Lower bounds from smaller clusters, for d π⁺ e⁻ e⁻

Four point charges move in continuous three-dimensional space, with H = Σ pᵢ²/2mᵢ + Σᵢ<ⱼ qᵢqⱼ/rᵢⱼ and ħ = 1. Particles 1 to 4 are d, π⁺, e⁻, e⁻, with charges +1, +1, −1, −1 and masses 3670.5, 273.13, 1, 1 in electron masses, so that energies are in hartree. Only Coulomb forces act, and nothing decays. E is the bottom of the spectrum, at zero total momentum, with identical particles symmetric in space. Labels such as 13 name groups of particles. Bound E by splitting H.

Bounds are rounded outwards (lower ones down, upper ones up). Gaps, and percentages of them, come from the printed numbers.

If H is split into pieces, E is at least the sum of their ground energies. An attraction −g/r with kinetic energy νk²/2, where the momentum k is conjugate to the separation, has the ground energy −g²/(2ν). An isolated pair has ν = 1/mᵢ + 1/mⱼ:
attracting pairs | g | ν | energy alone
13, 14 | 1 | 1/3670.5 + 1 | −0.4999
23, 24 | 1 | 1/273.13 + 1 | −0.4982

Drop the repulsions (12, 34) and divide each particle's kinetic energy equally among its attractions. Rounded down, the pairs get ν₁₃ = ν₁₄ = 0.5001; ν₂₃ = ν₂₄ = 0.5018, so E ≥ −½[2 × 1/0.5001 + 2 × 1/0.5018] ≥ −3.9925. Tuning the shares was found to gain under 1%.

At zero total momentum p₁ can be eliminated, and any combination Σcₙpₙ with cⱼ − cᵢ = 1 (and c₁ = 0) is conjugate to the separation of i and j. A semidefinite program picks
k₁₃ = 0.0417p₂ + p₃ + 0.0205p₄, ν₁₃ = 0.521
k₁₄ = 0.0417p₂ + 0.0205p₃ + p₄, ν₁₄ = 0.521
k₂₃ = −0.045p₂ + 0.955p₃ − 0.0212p₄, ν₂₃ = 0.522
k₂₄ = −0.045p₂ − 0.0212p₃ + 0.955p₄, ν₂₄ = 0.522
To four decimals, Σνk² is 0.0039p₂² + 0.9975p₃² + 0.9975p₄² + 0.0005p₂·p₃ + 0.0005p₂·p₄ + 0.0004p₃·p₄, and twice the kinetic energy is 0.0039p₂² + 1.0003p₃² + 1.0003p₄² + 0.0005p₂·p₃ + 0.0005p₂·p₄ + 0.0005p₃·p₄. Unrounded, the latter minus the former is positive semidefinite. So E ≥ −½[2 × 1/0.521 + 2 × 1/0.522] ≥ −3.8351.

A triple can also keep part of a repulsion. Each takes a positive part of the kinetic form, which fixes its three ν (rounded here, with their shares of the isolated values; the rest of each is spent in triples that lack that pair). Its energy is at least inf (hφ)/φ for its Hamiltonian h and any φ > 0 (Barta). Here log φ is a polynomial of 255 terms in compactified distances, and Bernstein expansions verify the infimum. With optimized shares:
134: potential −0.46/r₁₃ − 0.46/r₁₄ + 0.5/r₃₄, with ν₁₃ = 0.2688 (27%), ν₁₄ = 0.2688 (27%), ν₃₄ = 0.4643 (23%). Its pair 13 alone would have −0.3936, and the triple is above −0.39791.
234: potential −0.46/r₂₃ − 0.46/r₂₄ + 0.5/r₃₄, with ν₂₃ = 0.2693 (27%), ν₂₄ = 0.2693 (27%), ν₃₄ = 0.4648 (23%). Its pair 23 alone would have −0.3929, and the triple is above −0.39738.
123 (and likewise 124): potential −0.54/r₁₃ − 0.54/r₂₃ + 0.5/r₁₂, with ν₁₃ = 0.4950 (49%), ν₂₃ = 0.4966 (49%), ν₁₂ < 0.0001. Its pair 13 alone would have −0.2945, and the triple is above −0.37793.
So E ≥ −0.39791 − 0.39738 − 2 × 0.37793 ≥ −1.5512.

Alternatively, keep all six forces. At each distance R of its nuclei, a hydrogen molecule's electrons lie above the clamped curve W(R), which includes 1/R and is bounded below separately. Let −ε(s) be the resulting lower bound on the nuclear motion sk²/2 + W, so that ε(0) = 1.1746. Let 3 and 4 play the molecule's electrons, with an inverse mass of at least a = 1, and keep only the relative motion of 1 and 2, whose inverse masses, rounded down, add up to ν = 0.0039334. Scaling gives s = ν/a ≥ 0.0039, and E ≥ −ε/a = −1.1561/1 ≥ −1.1561.

From above, 200 correlated Gaussians give E ≤ −1.1537, in ball arithmetic. Relative to that energy:
pieces | E ≥ | gap | seconds
pairs, equal shares | −3.9925 | 246% | –
pairs, mixed momenta | −3.8351 | 232% | 0.04
triples | −1.5512 | 34% | 87
one hydrogen molecule | −1.1561 | 0.21% | –
Thus −1.1561 ≤ E ≤ −1.1537, from the row for one hydrogen molecule. Triples close 85% of the gap that pairs leave.

The rest is uncertified. The triples' own trial energies add up to −1.5309, so up to about 5.1% of their gap comes from bounding them, and the rest from the splitting. In the Gaussian state the repulsion is 0.686 (12) and 0.572 (34), or 47% of the pairs' gap of 2.6814. Each triple's mean in that state exceeds its bound. The last column is the loss, relative to |E|, of the best splitting without that triple and its copies.
triple | mean | excess, over all copies | loss without it
134 | −0.24008 | 0.15783 | 19%
234 | −0.23846 | 0.15892 | 19%
123 (×2) | −0.33759 | 0.08068 | 107%

The relaxations' optimal ⟨1/r⟩, beside the Gaussian state's:
pairs | coupling | pairs' optimum | triples' optimum | Gaussians
12 | +1 | dropped | 0.57 | 0.686
13, 14 | −1 | 1.92 | 0.95 | 0.892
23, 24 | −1 | 1.92 | 0.95 | 0.890
34 | +1 | dropped | 0.18 | 0.572